Weighted clusters for the mixed-spin (1/2, 1) Heisenberg model on the stacked Union Jack lattice, J = (1, 0.3, 0.2, 1)

Spins 1/2 (A sites) and 1 (B sites) sit on the infinite stacked Union Jack lattice (identical layers directly above each other). Its 3D cell has two sites (A, B), and A(1,0,0) is A shifted by (1,0,0) cells. Each cell's eight bonds form four symmetry classes:
class 1, J₁ = 1: A–A(1,0,0), A–A(0,1,0) (in a layer, making sheets)
class 2, J₂ = 0.3: A–B, A–B(1,0,0), A–B(0,−1,0), A–B(1,−1,0) (in a layer, making sheets)
class 3, J₃ = 0.2: A–A(0,0,1) (between layers, making chains)
class 4, J₄ = 1: B–B(0,0,1) (between layers, making chains)
H = Σ J Sᵢ·Sⱼ counts each bond once, with ħ = 1. Bound the ground-state energy per site, e.

Bounds are rounded outwards (lower ones down, upper ones up). Unless stated otherwise, gaps and percentages come from the printed numbers.

Let c₁, c₂, c₃, c₄ be the means of ⟨S·S⟩ over each class. Then e = c₁ + 0.6 c₂ + 0.1 c₃ + 0.5 c₄. Adding angular momenta shows 2c₄ ≥ −3 on a two-arm star (B, B(0,0,1), B(0,0,−1)), 4c₁ ≥ −3/2 on a four-arm star (A, A(1,0,0), A(−1,0,0), A(0,1,0), A(0,−1,0)), 4c₁ + 2c₃ ≥ −2 on a six-arm star (A, A(1,0,0), A(−1,0,0), A(0,1,0), A(0,−1,0), A(0,0,1), A(0,0,−1)) and 2c₁ + 3c₂ ≥ −2 on a braced square (A, B, A(−1,0,0), A(0,1,0)). Multiplying by 0.25, 0.1, 0.05 and 0.2 and summing gives e ≥ −1.4000.

Any state bounds e from above. These repeat a unit along the given cell vectors, perhaps with commuting or disjoint gates on top, so that interval arithmetic can evaluate them on the infinite lattice.
optimized unit | repeated by | e ≤
eight unentangled spins | (1,1,0) (1,−1,0) (0,0,2) | −0.82 + 10⁻⁶
eight spins with 32 commuting gates exp(−iθSᶻSᶻ), one a bond, in local axes | (1,1,0) (1,−1,0) (0,0,2) | −1.0092
one 12-site and one 4-site cluster | (1,1,0) (1,−1,2) (1,−1,−2) | −0.9609
one 12-site and one 4-site cluster joined by two 4-site, one 3-site and one 2-site gate | (1,1,0) (1,−1,2) (1,−1,−2) | −1.0305

For Anderson's cluster bound, spread one cell's total couplings, 2 for c₁, 1.2 for c₂, 0.2 for c₃ and 1 for c₄, over the matching terms in a cluster, to make an operator W. Averaged over its symmetry copies, ⟨W⟩ = 2e in the ground state, so e ≥ λ/2 for its lowest eigenvalue λ. The weights can be tuned, and other terms added with weights that cancel over equivalent places, since neither changes that average. These are five of 26 clusters tried with tuned weights, each the best trade-off of bound and simplicity in its size range, except IV, picked as a weaker contrast:
I, a class-4 bond with five of its ten neighbours: B, B(0,0,1), A(−1,1,0), A(−1,0,0), A(0,1,0), A, A(−1,1,1)
II, a class-2 bond with six of its twelve neighbours: A, B, A(−1,0,0), A(0,1,0), A(0,0,1), A(0,0,−1), B(0,0,1), B(0,0,−1)
III, a class-2 bond with seven of its twelve neighbours: A, B, A(−1,1,0), A(−1,0,0), A(0,1,0), A(0,0,1), A(0,0,−1), B(0,0,1), B(0,0,−1)
IV, a class-4 bond with eight of its ten neighbours: B, B(0,0,1), A, A(−1,0,0), A(0,1,0), A(0,0,1), A(−1,1,0), A(−1,0,1), A(0,1,1), A(−1,1,1)
V, a triangle with ten of its 17 neighbours: A, B, A(0,1,0), A(−1,0,0), A(−1,1,0), B(0,0,1), B(0,0,−1), A(0,0,1), A(0,0,−1), A(0,1,1), A(0,1,−1), A(1,0,0), A(1,1,0)

The table has certified lower bounds on e, with the number of free weights in brackets. The gap is from a row's best bound to the best trial state's energy, relative to that energy's magnitude, 1.0305.
cluster | sites | bonds by class | equal weights | tuned weights | added pair terms | added four-site terms | gap | seconds
I | 7 | 4+5+1+1 | −1.5242 | −1.5068 (4) | −1.5064 (8) | −1.5063 (25) | 46% | 0.3
II | 8 | 2+5+2+2 | −1.4834 | −1.2938 (2) | −1.2904 (4) | −1.2735 (7) | 24% | 0.3
III | 9 | 4+6+2+2 | −1.4232 | −1.2551 (4) | −1.2551 (8) | −1.2550 (33) | 22% | 0.6
IV | 10 | 8+8+4+1 | −1.5047 | none free | none free | none free | 46% | 0.1
V | 13 | 9+8+4+2 | −1.2794 | −1.2032 (7) | −1.1939 (13) | not run | 16% | 5
On V, tuned weights close 31% of the gap from −1.2794 and added pair terms 3.7%. The 9 sites of III beat the 10 of IV by 0.2497.

Number the sites of V from 1 to 13. Each row's terms share its weight evenly.
for | terms | equal weight | mean in a ground state of that W | tuned weight
c₁ | 1–3 | 2/9 | −0.380 | 0.58
c₁ | 1–4, 3–5 | 4/9 | −0.374 | 0.74
c₁ | 1–12, 3–13 | 4/9 | −0.413 | 0.48
c₁ | 4–5 | 2/9 | −0.568 | 0.16
c₁ | 8–10, 9–11 | 4/9 | −0.234 | 0
c₁ | 12–13 | 2/9 | −0.528 | 0.04
c₂ | 1–2, 2–3 | 0.3 | −0.057 | 0.69
c₂ | 2–4, 2–5 | 0.3 | −0.008 | 0.51
c₂ | 6–8, 6–10, 7–9, 7–11 | 0.6 | −0.408 | 0
c₃ | 1–8, 1–9, 3–10, 3–11 | 0.2 | −0.122 | 0.2
c₄ | 2–6, 2–7 | 1 | −1.488 | 1
Equal weights let c₁ be −0.568 on 4–5 but −0.234 on the equivalent 8–10. Tuning gives these two terms the weights 0.16 and 0, and both means become −0.389 in a mixture of the tuned W's lowest states. For total Sᶻ = 0, 1, 2, 3, 4, W's lowest levels are −2.4064, −2.4064, −2.4014, −2.3916, −2.3448, and no other sector goes below the least of them. With these rounded weights, interval Cholesky factorization proves W ≥ −2.4064, so e ≥ −1.2032.

That optimum still tells apart operators that the lattice makes equivalent. Added terms equalize the sets (a), (b) and (c) in turn, each the best of up to four tried, using five of the six further free weights.
set | added terms | mean just before its turn | weight
(a) | S·S on 1–5, 3–4 | 0.244 | 0.798
(a) | S·S on 1–13, 3–12 | 0.224 | −0.798
(b) | S·S on 1–10, 1–11, 3–8, 3–9 | 0.168 | −0.211
(b) | S·S on 4–8, 4–9, 5–10, 5–11 | 0.176 | 0.003
(b) | S·S on 8–12, 9–12, 10–13, 11–13 | 0.207 | 0.208
(c) | S·S on 1–6, 1–7, 3–6, 3–7 | 0.059 | −0.04
(c) | S·S on 2–8, 2–9, 2–10, 2–11 | 0.057 | −0.129
(c) | S·S on 4–6, 4–7, 5–6, 5–7 | 0.076 | 0.169
The eleven earlier weights are now 0.62, 0.845, 0.391, 0.206, 0.004, −0.066, 0.685, 0.606, −0.091, 0.2, 1. With this rounding, W ≥ −2.3883, so e ≥ −1.1942, a gain of 0.009. With unrounded weights, the three steps bring 55%, 36% and 9% of the gain. The table's −1.1939 comes from a separate certificate, with all 13 free weights tuned to seven decimals.

The best lower bound is the table's entry for V with added pair terms, whose certificate isn't printed. So −1.1939 ≤ e ≤ −1.0305, which is 0.2105 to 0.3739 below the unentangled state's −0.82. Diagonalizing 14 sites with periods (1,1,−2) (1,0,2) (1,−1,−1) gives an uncertified −0.9355, which the upper bound rules out for the infinite lattice.
uncertified mean | optimum of cluster V | best trial state | difference × coefficient in e
c₁ | −0.3921 | −0.2896 | 0.1025
c₂ | −0.0748 | −0.0684 | 0.0038
c₃ | −0.1612 | −0.2016 | −0.0040
c₄ | −1.4814 | −1.3594 | 0.0610
The last column adds up to 0.1633, which differs from cluster V's gap of 0.1634 owing to rounding.

Retuning cluster III, without added terms, at other values of J₂ gives these bounds, beside its uncertified means:
J₂ | e ≥ | c₁ | c₂ | c₃ | c₄
−0.3 | −1.2549 | −0.49 | 0.01 | −0.10 | −1.50
−0.1 | −1.2536 | −0.50 | 0.001 | −0.07 | −1.50
0.1 | −1.2536 | −0.50 | −0.001 | −0.07 | −1.50
0.5 | −1.2777 | −0.34 | −0.21 | −0.29 | −1.40
0.7 | −1.4047 | −0.25 | −0.36 | −0.19 | −1.26
1.1 | −1.8352 | 0.24 | −0.69 | −0.33 | −1.04
Used as a trial state at another J₂, the original ground state has energy e + (2c₂)(J₂ − 0.3), which can't be below that row's bound. Since e ≤ −1.0305, J₂ = 0.7 gives c₂ ≥ (−1.4047 + 1.0305)/0.8 ≥ −0.468 and J₂ = −0.3 gives c₂ ≤ (−1.2549 + 1.0305)/(−1.2) ≤ 0.187.